An acceptor in a spherical valence band under uniaxial strain

The Luttinger parameters are γ₁ = 1 and γ₂ = γ₃ = 0.25. With spin-3/2 matrices J, in effective atomic units, H = 0.8125p² − 0.25(p·J)² − 0.25J_z² − 1/r. Enclose E, the lowest level with F_z = L_z + J_z = 1/2 and odd parity, in the 3D continuum.

Bounds are rounded outwards (lower ones down, upper ones up), and each ε up to which W ≥ 0 is proved is rounded down. Gaps and percentages come from the printed numbers.

The bands' inverse masses are 0.5 and 1.5. At p = 0 the states J_z = 3/2, 1/2, −1/2, −3/2 have energies −0.5625, −0.0625, −0.0625 and −0.5625, so the lowest edge is E₀ = −0.5625. The kinetic energy is ½p·Gp for a 12×12 matrix G, whose symmetric choice has eigenvalues 0 (×4), 1.25 (×6) and 2.25 (×2). The momenta commute, so ½iε_abc J_c can be added to G_ab for free, which makes them 0.5 (×10) and 3.5 (×2).

The kinetic energy is at least 0.25p², and the sector's lowest Coulomb level has n = 2, so E ≥ −1/(2·0.5·2²) − 0.5625 ≥ −0.8125. From above, the trial function r e^(−λr) with nℓ, m, spin = 2p, −1, 3/2 has ⟨H⟩ = 0.55λ² − 0.5λ − 0.5625, and λ = 0.45 gives E ≤ −0.6761.

To prove E ≥ ε, show that H − ε has no negative eigenvalue. For a share t of the kinetic energy, write H − ε = [t(p² + λ²)/2 − 1/r] + W. The bracket is diagonal in the Sturmians, which are Coulomb functions with the common exponent λ and ⟨1/r⟩ = 1. Its entries are tλn − 1, with n = radial nodes + ℓ + 1, so only the first few are negative. W is a sum of squares ‖Xψ‖². Projecting each Xψ on a few Sturmians can only lower it, and leaves a finite matrix (Bazley–Fox).

Now every square is projected on n ≤ N + 1 and ℓ ≤ max ℓ + 1. The upper bound is Rayleigh–Ritz's on n ≤ N, with its own λ, and both are checked in interval arithmetic.
N | max ℓ | functions | λ | t | lower | upper | gap/binding | seconds, given λ
2 | 1 | 3 | 0.75 | 0.49 | −0.7014 | −0.680 | 0.16 | 0.2
3 | 2 | 6 | 0.7 | 0.498 | −0.6975 | −0.6851 | 0.093 | 0.2
4 | 3 | 13 | 0.7 | 0.498 | −0.69584 | −0.6935 | 0.018 | 0.2
6 | 5 | 31 | 0.7 | 0.498 | −0.69529 | −0.69499 | 0.0023 | 0.2
8 | 6 | 53 | 0.7 | 0.498 | −0.695204 | −0.695147 | 4.3e-4 | 0.2
11 | 7 | 102 | 0.7 | 0.498 | −0.6951816 | −0.6951718 | 7.4e-5 | 0.3
15 | 8 | 162 | 0.7 | 0.498 | −0.6951765 | −0.69517441 | 1.6e-5 | 0.4
21 | 9 | 300 | 0.7 | 0.498 | −0.69517508 | −0.69517468 | 3.0e-6 | 0.7
29 | 11 | 524 | 0.7 | 0.498 | −0.695174784 | −0.695174696 | 6.6e-7 | 2
The binding energy obeys 0.132674696 ≤ E₀ − E ≤ 0.132674784, and relative gaps use its lower end. The earlier lower bound falls short of the best upper one by 88% (heaviest mass).

At N = 15 and ε = −0.6951765, W = ½p·(G − 0.498)p + diag(0.0106665, 0.5106665, 0.5106665, 0.0106665).

Keeping only the lowest angular momenta, at N = 15 and the same λ, with t searched afresh:
max ℓ | its weight in ψ at N = 29 (uncertified) | lower | upper
1 | 0.9610 | −0.7001 | −0.6861
3 | 0.0383 | −0.69531 | −0.69493
5 | 7.0e-4 | −0.6951783 | −0.6951708

At N = 15 and λ = 0.7, a small t leaves more Sturmians with tλn < 1, and a large t makes W ≥ 0 fail sooner:
t | 1/(tλ) | W ≥ 0 is proved up to ε = | lower
0.05 | 28.6 | −0.5748 | none found
0.1 | 14.3 | −0.5870 | none found
0.3 | 4.76 | −0.6360 | −0.695188
0.49 | 2.92 | −0.6826 | −0.6951768
0.498 | 2.87 | −0.6846 | −0.6951765

The best Ritz function's moments (uncertified), with the first trial's in brackets, are ⟨1/r⟩ ≈ 0.300 (0.225), ⟨r⟩ ≈ 4.38 (5.56), ⟨p²⟩ ≈ 0.390 (0.203), ⟨J_z⟩ ≈ 1.44 (1.50) and ⟨J_z²⟩ ≈ 2.18 (2.25).

Other levels, bounded the same way:
sector | level | lower | upper | level − E ≥ | ≤
F_z = 3/2, even | 1 | −1.18053 | −1.18047 | −0.48536 | −0.48529
F_z = 1/2, even | 1 | −0.78491 | −0.78461 | −0.08974 | −0.08943
F_z = 3/2, odd | 1 | −0.74815 | −0.74814 | −0.05298 | −0.05296

Varying the coefficient of J_z²:
coefficient of J_z² | E₀ | binding at least | at most
0 | 0 | 0.23403 | 0.23404
−0.125 | −9/32 | 0.15035 | 0.15037
−0.25 | −0.5625 | 0.13267 | 0.13268
−0.5 | −1.125 | 0.12442 | 0.12443
−1 | −2.25 | 0.12074 | 0.12076